Quantum Max Cut on a bipartite graph with 6 vertices and 7 edges

On 6 qubits, hᵢⱼ = (1 − SWAPᵢⱼ)/2 projects on a singlet. Bound the top eigenvalue λ of Σ hᵢⱼ over the 7 edges 1–2, 2–3, 2–5, 2–6, 3–4, 4–5, 4–6.

Bounds are rounded outwards (lower ones down, upper ones up). Percentages come from the printed bounds, and the share of λ that the cut achieves is rounded down.

Any state's score bounds λ from below. A maximum cut, {1,3,5,6} | {2,4}, takes every edge, and scores 7/2 as a product state. Singlets on the matching 2–6, 3–4 leave 1/4 on the other edges, and score 2 + 5/4 = 3.25.

From above, a star of d edges has Σh ≤ (d+1)/2, so the positive parts of 2⟨h⟩ − 1 form a fractional matching. Its dual, yᵢ + yⱼ ≥ 1 with y = 1 on {2,4} (0 elsewhere), gives λ ≤ (7 + 2)/2 = 4.5.

Squares of Hermitian operators are nonnegative, and expand by h² = h and {hᵢⱼ, hᵢₖ} = (hᵢⱼ + hᵢₖ − hⱼₖ)/2.
  (5 − 2(h₁₂ + h₂₃ + h₂₅ + h₂₆))² = 25 − 10(h₁₂ + h₂₃ + h₂₅ + h₂₆) − 2(h₁₃ + h₁₅ + h₁₆ + h₃₅ + h₃₆ + h₅₆), weight 1
  (2 − (h₃₄ + h₄₅ + h₄₆))² = 4 − 2(h₃₄ + h₄₅ + h₄₆) − 0.5(h₃₅ + h₃₆ + h₅₆), weight 5
The weighted sum is ≥ 0, with constant 25 + 5×4 = 45. Dropping non-edges, each coefficient of −h should reach 10:
  1–2: 10
  2–3, 2–5, 2–6: 10
  3–4, 4–5, 4–6: 5×2 = 10
So λ ≤ 45/10 = 4.5.

Diagonalization certifies 4.47299 ≤ λ ≤ 4.47300. Measured from the lower end, the stars are 0.60% off and these squares 0.60%. At level k of a hierarchy, a semidefinite program finds the best sum of squares of degree-k polynomials in Paulis or swaps:
  Pauli level 1 (7 moments): λ ≤ 7.0001, 56% off
  swap level 1 (19 moments): λ ≤ 4.47300, <0.001% off
  Pauli level 2 (19 moments): λ ≤ 4.47300, <0.001% off
  swap level 2 (23 moments): λ ≤ 4.47300, <0.001% off

Total spin 3 scores 0. For each lower total spin S, the top eigenvalue, and its bound from swap level 1 with ⟨hS²⟩ = S(S+1)⟨h⟩ imposed:
  S = 2, irrep [5,1], dimension 6 − 1 = 5: x/2 ≈ 2.757, where x³ − 10x² + 28x − 18 = 0; bound 2.758
  S = 1, irrep [4,2], dimension 15 − 6 = 9: x/2 ≈ 4.473, where x³ − 18x² + 100x − 170 = 0; bound 4.473
  S = 0, irrep [3,3], dimension 20 − 15 = 5: 4; bound 4.001
Only S = 1 has a bound reaching λ.

By the printed squares alone, the cut achieves 3.5/4.5 ≥ 77.7% of λ.